Quantum Max Cut on a graph with 7 vertices and 10 edges

On 7 qubits, hᵢⱼ = (1 − SWAPᵢⱼ)/2 projects on a singlet. Bound the top eigenvalue λ of Σ hᵢⱼ over the 10 edges 1–2, 2–3, 2–5, 2–6, 3–4, 3–7, 4–5, 5–6, 5–7, 6–7.

Bounds are rounded outwards (lower ones down, upper ones up). Percentages come from the printed bounds, and the share of λ that the matching achieves is rounded down.

Any state's score bounds λ from below. A maximum cut, {1,3,5,6} | {2,4,7}, misses 5–6, and scores 9/2 as a product state. Singlets on the matching 2–6, 3–7, 4–5 leave 1/4 on the other edges, and score 3 + 7/4 = 4.75.

From above, a star of d edges has Σh ≤ (d+1)/2, so the positive parts of 2⟨h⟩ − 1 form a fractional matching. Its dual, yᵢ + yⱼ ≥ 1 with y = 1 on {2} and 1/2 on {3…7} (0 elsewhere), gives λ ≤ (10 + 3.5)/2 = 6.75.

Squares of Hermitian operators are nonnegative, and expand by h² = h and {hᵢⱼ, hᵢₖ} = (hᵢⱼ + hᵢₖ − hⱼₖ)/2.
  (6 − 3(h₁₂ + h₂₆) − 2(h₂₃ + h₂₅))² = 36 − 16.5(h₁₂ + h₂₆) − 12(h₂₃ + h₂₅) − 3(h₁₃ + h₁₅ + h₃₆ + h₅₆) − 4.5h₁₆ − 2h₃₅, weight 25
  (9 − 5h₁₂ − 3(h₂₃ + h₂₅) − 4h₂₆)² = 81 − 40h₁₂ − 27(h₂₃ + h₂₅) − 34h₂₆ − 7.5(h₁₃ + h₁₅) − 10h₁₆ − 4.5h₃₅ − 6(h₃₆ + h₅₆), weight 13
  (6 − 2h₂₃ − 3h₃₄ − 4h₃₇)² = 36 − 13h₂₃ − 18h₃₄ − 22h₃₇ − 3h₂₄ − 4h₂₇ − 6h₄₇, weight 22
  (5 − 3h₃₄ − 4h₄₅)² = 25 − 15h₃₄ − 18h₄₅ − 6h₃₅, weight 36
  (6 − 3(h₂₅ + h₄₅ + h₅₆) − 2h₅₇)² = 36 − 15(h₂₅ + h₄₅ + h₅₆) − 11h₅₇ − 4.5(h₂₄ + h₂₆ + h₄₆) − 3(h₂₇ + h₄₇ + h₆₇), weight 19
  (9 − 5(h₃₇ + h₆₇) − 3h₅₇)² = 81 − 45(h₃₇ + h₆₇) − 30h₅₇ − 7.5(h₃₅ + h₅₆) − 12.5h₃₆, weight 10
  (3 − 2(h₅₆ + h₅₇ + h₆₇))² = 9 − 6(h₅₆ + h₅₇ + h₆₇), weight 71
The weighted sum is ≥ 0, with constant 25×36 + 13×81 + 22×36 + 36×25 + 19×36 + 10×81 + 71×9 = 5778. Dropping non-edges, each coefficient of −h should reach 936:
  1–2: 25×16.5 + 13×40 = 932.5, short by 3.5
  2–3: 25×12 + 13×27 + 22×13 = 937
  2–5: 25×12 + 13×27 + 19×15 = 936
  2–6: 25×16.5 + 13×34 + 19×4.5 = 940
  3–4: 22×18 + 36×15 = 936
  3–7: 22×22 + 10×45 = 934, short by 2
  4–5: 36×18 + 19×15 = 933, short by 3
  5–6: 25×3 + 13×6 + 19×15 + 10×7.5 + 71×6 = 939
  5–7: 19×11 + 10×30 + 71×6 = 935, short by 1
  6–7: 19×3 + 10×45 + 71×6 = 933, short by 3
Since h ≤ 1, λ ≤ (5778 + 12.5)/936 < 6.1865.

Diagonalization certifies 5.88876 ≤ λ ≤ 5.88877. Measured from the lower end, the stars are 15% off and these squares 5.1%. At level k of a hierarchy, a semidefinite program finds the best sum of squares of degree-k polynomials in Paulis or swaps:
  Pauli level 1 (21 moments): λ ≤ 8.5001, 44% off
  swap level 1 (126 moments): λ ≤ 5.9083, 0.33% off
  Pauli level 2 (126 moments): λ ≤ 5.8920, 0.055% off
  swap level 2 (231 moments, 2 s): λ ≤ 5.88877, <0.001% off

Uncertified ⟨h⟩ at swap level 1 (in brackets, the top eigenstate): 0.66 (0.64) on 1–2, 0.56 (0.58) on 2–3, 0.55 (0.54) on 2–5, 0.63 (0.65) on 2–6, 0.68 (0.69) on 3–4, 0.69 (0.65) on 3–7, 0.78 (0.79) on 4–5, 0.12 (0.08) on 5–6, 0.59 (0.60) on 5–7, 0.65 (0.69) on 6–7. The relaxation puts 7.515 on the 21 pairs within {1…7}, where a total spin ≥ 1/2 allows (7 − 1)(7 + 3)/8 = 7.5. That constraint alone gives 5.9062, closing 11% of the gap.

Total spin 7/2 scores 0. For each lower total spin S, the top eigenvalue, and its bound from swap level 1 with ⟨hS²⟩ = S(S+1)⟨h⟩ imposed:
  S = 5/2, irrep [6,1], dimension 7 − 1 = 6: 2.993; bound 2.993
  S = 3/2, irrep [5,2], dimension 21 − 7 = 14: 4.939; bound 4.953
  S = 1/2, irrep [4,3], dimension 35 − 21 = 14: 5.889; bound 5.901
Only S = 1/2 has a bound reaching λ.

By the printed squares alone, the matching achieves 4.75/6.1865 ≥ 76.7% of λ.